⁷⁵Kr in the p3/2–f5/2–p1/2 shell model with a Gaussian force, spin 5/2

⁷⁵Kr is modelled as eight protons and eleven neutrons outside an inert ⁵⁶Ni core, in the finite basis of the orbits 1p3/2, 0f5/2 and 1p1/2 at ε = 0, 0.8 and 1.1 MeV. They interact only through the force v exp(−r₁₂²/(0.8 b)²), for oscillator orbitals of length b, with v = −48, −32, 16 and 80 MeV in triplet-even, singlet-even, triplet-odd and singlet-odd states. Bound E, the lowest of the 177 levels with spin I = 5/2.

Bounds are rounded outwards (lower ones down, upper ones up). Gaps come from the printed numbers, and each set of other percentages is rounded to sum to 100%, counting any unlisted rest.

Diagonal elements of the interaction V, in MeV:
p3/2–p3/2, J = 0…3: −1.16, −0.35, −0.17, −1.66
p3/2–f5/2, J = 1…4: −2.04, −0.77, −0.46, −0.38 (T = 0) and 0.40, 0.10, 0.10, −0.36 (T = 1)
p3/2–p1/2, J = 1, 2: −1.65, −1.66 (T = 0) and 0.29, −0.64 (T = 1)
f5/2–f5/2, J = 0…5: −0.78, 0.13, −0.17, −0.35, −0.02, −1.51
f5/2–p1/2, J = 2, 3: 0.07, −1.21 (T = 0) and −0.30, 0.17 (T = 1)
p1/2–p1/2, J = 0, 1: −0.43, −1.01
Between J = 0 pairs in p3/2, f5/2, p1/2, V ≈ [−1.16, −0.50, −1.03; −0.50, −0.78, −0.29; −1.03, −0.29, −0.43].

Average over all determinants of protons (p3/2)⁴ (f5/2)⁴, neutrons (p3/2)⁴ (f5/2)⁶ (p1/2)¹. Pair counts times means of the unrounded V, isospin 0 then 1, are 10·(−1.2661) + 18·(−0.3361) for p3/2–p3/2, 20·(−0.6959) + 60·(−0.0356) for p3/2–f5/2, 2·(−1.6563) + 6·(−0.2889) for p3/2–p1/2, 14·(−0.8901) + 31·(−0.1214) for f5/2–f5/2 and 2·(−0.6764) + 8·(−0.0259) for f5/2–p1/2. With Σε = 9.1, this centroid, taken without regard to spin, is −48.50.

H is the sum over 171 pairs of V + (ε₁ + ε₂)/18, whose lowest eigenvalues, with their (J, T), are at least −2.872 (1, 0), −2.561 (1, 0), −2.084 (0, 1), −1.833 (3, 0) and −1.792 (2, 0). So E ≥ 171·(−2.872) ≥ −491.12. By Sasaki's bound one pair state holds at most (19 − 1)/2 = 9 pairs, so filling the multiplets gives E ≥ 27·(−2.872) + 27·(−2.561) + 27·(−2.084) + 63·(−1.833) + 27·(−1.792) ≥ −366.83.

Minimizing ⟨H⟩ over two-body density matrices that obey necessary conditions gives a lower bound. Coupled to good angular momentum, the matrix has 63 entries, with ⟨I²⟩ = 35/4 (which fixes the spin only on average) and ⟨T²⟩ ≥ 15/4. D, Q and G require ⟨O†O⟩ ≥ 0 for O = aa, a†a† and a†a, and T1 and T2 require ⟨O†O + OO†⟩ ≥ 0 for a†a†a† and a†a†a, in blocks labelled by the rank and isospin of O. Where a row's optimum clearly violates a block not yet imposed, one is named. The last row gives up isospin averaging, to fix exactly Z = 8 valence protons.
conditions | blocks, largest size | E ≥ | gap | violated eigenvalue | time
D | 10, 5 | −313.55 | 2708% | G(1, 0): −24 | 20 ms
DQ | 20, 5 | −63.36 | 57% | G(1, 0): −0.46 | 30 ms
DG | 22, 8 | −61.72 | 40% | Q(1, 0): −0.16 | 50 ms
DQG | 32, 8 | −59.80 | 20% | T2(7/2, 1/2): −0.10 | 70 ms
+T1 | 45, 22 | −59.80 | 20% | T2(7/2, 1/2): −0.10 | 0.2 s
+T2 | 60, 66 | −58.83 | 9.4% | – | 0.7 s
+sharp Z | 64, 130 | −58.10 | 1.7% | – | 18 s
From above, diagonalization (579 states, 0.1 s) gives −57.94. So −58.10 ≤ E ≤ −57.94 MeV, with the lower bound from the +sharp Z row, whose own certificate isn't printed. Gaps to that upper bound are shares of 9.44 MeV, the trial state's gain below the centroid.

In the trial state, the DQG certificate's squares make up its gap of 1.86 MeV (Q 53%, G 47%). Of its 12 G blocks, these matter most. Listed, from unrounded values, are the lowest eigenvalue at the DQ optimum, the MeV lost if the block is dropped, its squares' value in the trial state, and the main transitions in its leading square.
block | eigenvalue | loss | value | transitions
(1, 0) | −0.46 | 0.24 | 0.12 | 62% f5/2→p3/2, 27% p3/2→p3/2, 7% p1/2→p1/2
(3, 0) | −0.33 | 0.24 | 0.16 | 50% f5/2→p3/2, 34% f5/2→p1/2, 9% p3/2→p3/2
(5, 0) | −0.19 | 0.16 | 0.32 | 100% f5/2→f5/2
(2, 1) | −0.03 | 0.032 | 0.04 | 41% p1/2→p3/2, 30% f5/2→p1/2, 14% f5/2→p3/2
(2, 0) | −0.34 | 0.031 | 0.06 | 56% f5/2→p1/2, 16% f5/2→p3/2, 15% p1/2→p3/2
(1, 1) | −0.15 | 0.019 | 0.19 | 39% p3/2→p3/2, 28% p1/2→p3/2, 22% p3/2→p1/2

The orbits' occupations (uncertified), and the number of pairs in the fullest J = 0 isotriplet:
optimum | p3/2 | f5/2 | p1/2 | pairs
DQ | 7.26 | 8.35 | 3.38 | 7.30
DQG | 7.77 | 7.37 | 3.86 | 3.14
+T1 | 7.77 | 7.37 | 3.86 | 3.14
+T2 | 7.88 | 7.22 | 3.90 | 3.03
diagonalization | 7.96 | 7.08 | 3.96 | 3.00

The lowest level of each of these spins, with the same H, has these two lower bounds and upper bound:
I | DQG | +T2, proton number fixed exactly | E ≤
1/2 | −59.66 | −57.63 | −57.13
3/2 | −59.78 | −57.97 | −57.17
5/2 | −59.80 | −58.10 | −57.94
7/2 | −59.77 | −58.09 | −57.13
9/2 | −59.67 | −58.00 | −57.64
11/2 | −59.43 | −57.83 | −57.23
13/2 | −59.02 | −57.50 | −57.48
These figures can't order I = 3/2, 7/2 or 9/2 against I = 5/2. Above the I = 5/2 level, I = 13/2 lies at 0.44 to 0.62, I = 11/2 lies at 0.11 to 0.87 and I = 1/2 lies at 0.31 to 0.97 MeV.